Four bosons in a row of four wells, in one dimension

Four bosons (ħ = m = 1) move in the continuum on the whole line, in the potential v(x) = −6/cosh²(x + 4.5) − 6/cosh²(x + 1.5) − 5.5/cosh²(x − 1.5) − 5.5/cosh²(x − 4.5). They have the softened dipolar repulsion w(r) = 1/(r² + 1)^(3/2). E is the lowest level, and E′ the second level.

Bounds, including those on v, orbital energies and Onsager's cost, are rounded outwards (lower ones down, upper ones up). Gaps and the percentage recovered come from the printed numbers.

Cutting the line at ±8 with Neumann conditions can only lower E, and v ≥ −0.022 outside. With one, two, three or four particles out there, their repulsion dropped and the rest bounded as below, the energy is at least −13.441 − 0.022 = −13.463, −9.225 − 2 × 0.022 = −9.269, −4.678 − 3 × 0.022 = −4.744 or −4 × 0.022 = −0.088. So a lower bound for |x| < 8 holds on the whole line, up to −13.463.

Inside the cuts, orbitals 1 to 4 have energies of at least −4.678, −4.587, −4.255, −4.154. Dropping w gives E ≥ −4 × 4.678 = −18.712.

Onsager: w is positive definite, so the four particles with countercharges 1, 1.1, 0.6 and 0.5 at −4.5, −1.5, 1.5 and 4.5 have energy ≥ 0, self-terms included. In place of their repulsion, v gains w(|x + 4.5|) + 1.1w(|x + 1.5|) + 0.6w(|x − 1.5|) + 0.5w(|x − 4.5|), at a cost of ½(4 + 1² + 1.1² + 0.6² + 0.5²)w(0) + 2.06w(3) + 1.15w(6) + 0.5w(9) ≤ 3.481. The new levels inside the cuts give E ≥ −4 × 3.775 − 3.481 = −18.581, recovering 11% of w's effect (about 1.17).

A preliminary trial state gives E ≤ −17.54. Bazley's inequality w ≥ P[P(w + c)⁻¹P]⁻¹P − c holds for any projection P and shift c > 0. If P keeps the orbital products with energy under the cutoff −17.54 + 6c, all others stay at or above −17.54, and a finite matrix gives the bound. Projected singly, the pairs in the orbitals (1,1,1,1), even or odd under exchange, would trade means for harmonic means:
pair | number | ⟨w⟩ | 1/⟨1/(w + 0.2)⟩ − 0.2
(1,1) even | 6 | 0.632 | 0.439
First order is about −18.712 + 6 × 0.632 ≈ −14.920. The cutoff −16.34 keeps 38 states and gives −17.559. The best trial state's main configurations in the first eight orbitals have these uncertified weights.
orbitals | energy | in that matrix's lowest state | in the best trial state
(1,2,3,4) | −4.678 − 4.587 − 4.255 − 4.154 = −17.674 | 0.5375 | 0.5574
(1,2,3,3) | −4.678 − 4.587 − 2 × 4.255 = −17.775 | 0.1170 | 0.1187
(1,1,3,4) | −2 × 4.678 − 4.255 − 4.154 = −17.765 | 0.1024 | 0.1042
(1,2,4,4) | −4.678 − 4.587 − 2 × 4.154 = −17.573 | 0.0588 | 0.0609
(2,2,3,4) | −2 × 4.587 − 4.255 − 4.154 = −17.583 | 0.0549 | 0.0570
(1,1,2,4) | −2 × 4.678 − 4.587 − 4.154 = −18.097 | 0.0408 | 0.0265
(1,1,3,3) | −2 × 4.678 − 2 × 4.255 = −17.866 | 0.0224 | 0.0222
all others | – | 0.0662 | 0.0531

Rayleigh–Ritz with walls at ±8 gives upper bounds, and gaps are relative to w's effect, 1.17.
c | cutoff | Neumann states | lower | upper | gap | time
0.2 | −16.34 | 38 | −17.559 | −17.543 | 1.4% | 90 ms
0.5 | −14.54 | 116 | −17.5482 | −17.5446 | 0.31% | 0.13 s
1 | −11.54 | 438 | −17.54551 | −17.54522 | 0.025% | 0.31 s
1.5 | −8.54 | 1216 | −17.545342 | −17.545254 | 0.0075% | 1.7 s
So −17.545342 ≤ E ≤ −17.545254. Removing particles in turn leaves three particles in [−13.44031, −13.44027], costing 4.104944 to 4.105072, then two particles in [−9.22463, −9.22462], costing 4.21564 to 4.21569, then one particle in [−4.67736, −4.67735], costing 4.54726 to 4.54728.

The same method encloses the other states.
state | bound without w (inside the cuts) | main orbitals and weight | lower | upper | minus E
second level | −18.621 | (1,1,2,3), 74% | −17.3686 | −17.3654 | [0.176654, 0.179942]
third level | −18.530 | (1,1,2,4), 74% | −17.3117 | −17.3085 | [0.233554, 0.236842]

Other repulsions give:
w | E | E′ − E
0.1/(r² + 1)^(3/2) | [−18.44260, −18.44209] | [0.09449, 0.09557]
0.25/(r² + 1)^(3/2) | [−18.1720, −18.1697] | [0.1235, 0.1283]
0.5/(r² + 1)^(3/2) | [−17.8011, −17.7969] | [0.0384, 0.0486]
1.5/(r² + 1)^(3/2) | [−17.47146, −17.47130] | [0.49230, 0.50946]